A two-dimensional acceptor with heavy–light hole mixing

In effective atomic units H = ½p² + 0.3[(p_x² − p_y²)σ_x + 2p_xp_yσ_y] − ½σ_z − 1/r, with Pauli matrices σ for the two hole subbands. Enclose E, the lowest level with F_z = L_z + σ_z = 0, in the 2D continuum.

Bounds are rounded outwards (lower ones down, upper ones up), and each ε up to which W ≥ 0 is proved is rounded down. Gaps and percentages come from the printed numbers.

The bands' inverse masses are 0.4 and 1.6. At p = 0 the states σ_z = 1, −1 have energies −0.5 and 0.5, so the lowest edge is E₀ = −0.5. The kinetic energy is ½p·Gp for a 4×4 matrix G, whose symmetric choice has eigenvalues −0.2, 1 (×2) and 2.2. The momenta commute, so 0.6iε_abσ_z can be added to G_ab for free, which makes them 0.4 (×3) and 2.8.

The kinetic energy is at least 0.2p², and the sector's lowest Coulomb level has n = 3/2, so E ≥ −1/(2·0.4·1.5²) − 0.5 ≥ −1.0556. From above, the trial function r e^(−λr) with n, m, spin = 3/2, −1, ↑ has ⟨H⟩ = 0.5λ² − (2/3)λ − 0.5, and λ = 0.67 gives E ≤ −0.7222.

To prove E ≥ ε, show that H − ε has no negative eigenvalue. For a share t of the kinetic energy, write H − ε = [t(p² + λ²)/2 − 1/r] + W. The bracket is diagonal in the Sturmians, which are Coulomb functions with the common exponent λ and ⟨1/r⟩ = 1. Its entries are tλn − 1, with n = radial nodes + |m| + ½, so only the first few are negative. W is a sum of squares ‖Xψ‖². Projecting each Xψ on a few Sturmians can only lower it, and leaves a finite matrix (Bazley–Fox).

Take t = 0.39, λ = 1.7 and ε = −1.0636, so that W = ½p·(G − 0.39)p + diag(0.00005, 1.00005). Drop the last term, which is positive. Let c₁ to c₈ be ψ's coefficients on (n, m, spin) = (3/2, 1, ↓), (3/2, −1, ↑), (5/2, 1, ↓), (5/2, −1, ↑), (7/2, 1, ↓), (7/2, −1, ↑), (9/2, 1, ↓), (9/2, −1, ↑). The bracket is nonnegative on all others, and on these it gives
  −0.0055c₁² − 0.0055c₂² + 0.6575c₃² + 0.6575c₄² + 1.3205c₅² + 1.3205c₆² + 1.9835c₇² + 1.9835c₈².
Projected on n ≤ 7/2, the term in p·(G − t)p adds
  0.7773(c₁ + 0.9841c₂ + 0.5761c₃ + 0.5682c₄ − 0.003125c₅ − 0.001729c₇)²
  + 0.02445(c₂ + 0.03950c₃ + 0.5372c₄ + 0.09776c₅ − 0.09933c₆ + 0.05409c₇ − 0.05496c₈)²
  + 1.035(c₃ + 0.9858c₄ + 0.7032c₅ + 0.6972c₆ − 0.003052c₇ + 5.131e-5 c₈)²
  + 0.02910(c₄ + 0.1404c₅ + 0.5647c₆ + 0.1088c₇ − 0.1103c₈)²
  + 1.288(c₅ + 0.9901c₆ + (√15/5)c₇ + 0.7669c₈)²
  + 0.02537(c₆ + (√15/5)c₈)²
  + 0.5143(c₇ + (120/121)c₈)²
  + 0.008465(c₈)².
The sum has the diagonal 0.772, 0.772, 1.95, 1.95, 3.12, 3.12, 3.27, 3.27. Eliminating c₈ down to c₁ gives the pivots 3.27, 2.77, 2.69, 2.01, 1.69, 1.08, 0.625, 0.013. With no negative pivots, E ≥ −1.0636.

Now every square is projected on n ≤ N + 1. The upper bound is Rayleigh–Ritz's on n ≤ N, with its own λ, and both are checked in interval arithmetic.
N | functions | λ | t | lower | upper | gap/binding | seconds, given λ
3/2 | 2 | 1.2 | 0.398 | −0.8029 | −0.750 | 0.18 | 0.06
5/2 | 4 | 1.2 | 0.398 | −0.7998 | −0.7916 | 0.027 | 0.06
7/2 | 6 | 1.2 | 0.399 | −0.798780 | −0.79778 | 0.0033 | 0.05
11/2 | 10 | 1.2 | 0.399 | −0.7987259 | −0.798706 | 6.7e-5 | 0.06
15/2 | 14 | 1.2 | 0.399 | −0.7987204 | −0.79871697 | 1.1e-5 | 0.07
21/2 | 20 | 1.2 | 0.399 | −0.7987182 | −0.79871707 | 3.8e-6 | 0.07
29/2 | 28 | 1.2 | 0.399 | −0.79871743 | −0.79871707 | 1.2e-6 | 0.06
41/2 | 40 | 1.2 | 0.399 | −0.79871718 | −0.79871707 | 3.7e-7 | 0.06
The binding energy obeys 0.29871707 ≤ E₀ − E ≤ 0.29871718, and relative gaps use its lower end. The earlier lower bounds fall short of the best upper one by 86% (heaviest mass) and 89% (the worked projection).

At N = 15/2 and λ = 1.2, a small t leaves more Sturmians with tλn < 1, and a large t makes W ≥ 0 fail sooner:
t | 1/(tλ) | W ≥ 0 is proved up to ε = | lower
0.04 | 20.8 | −0.5288 | none found
0.1 | 8.33 | −0.5720 | −0.8009
0.2 | 4.17 | −0.6440 | −0.79971
0.39 | 2.14 | −0.7808 | −0.798751
0.399 | 2.09 | −0.7873 | −0.7987204

The best Ritz function's moments (uncertified), with the first trial's in brackets, are ⟨1/r⟩ ≈ 0.777 (0.447), ⟨r⟩ ≈ 1.89 (2.99), ⟨p²⟩ ≈ 1.43 (0.449) and ⟨σ_z⟩ ≈ 0.821 (1.00).

Varying the coefficient of −σ_z:
coefficient of −σ_z | E₀ | binding at least | at most
0 | 0 | 0.55555 | 0.55557
0.25 | −0.25 | 0.37449 | 0.37452
0.5 | −0.5 | 0.29871 | 0.29872
1 | −1 | 0.25509 | 0.25510
2 | −2 | 0.23688 | 0.23689

The sector's lowest level of H + gσ_z is concave in g, and its slope is the mean ⟨σ_z⟩. So the chords between lower bounds at ±g and E ≤ −0.79871707 enclose that mean.
g | lower at g | lower at −g | mean ≥ | ≤
0.1 | −0.72059685 | −0.88371585 | 0.781 | 0.850
0.01 | −0.79054532 | −0.80695771 | 0.8171 | 0.8241
0.002 | −0.79707729 | −0.80036070 | 0.8198 | 0.8219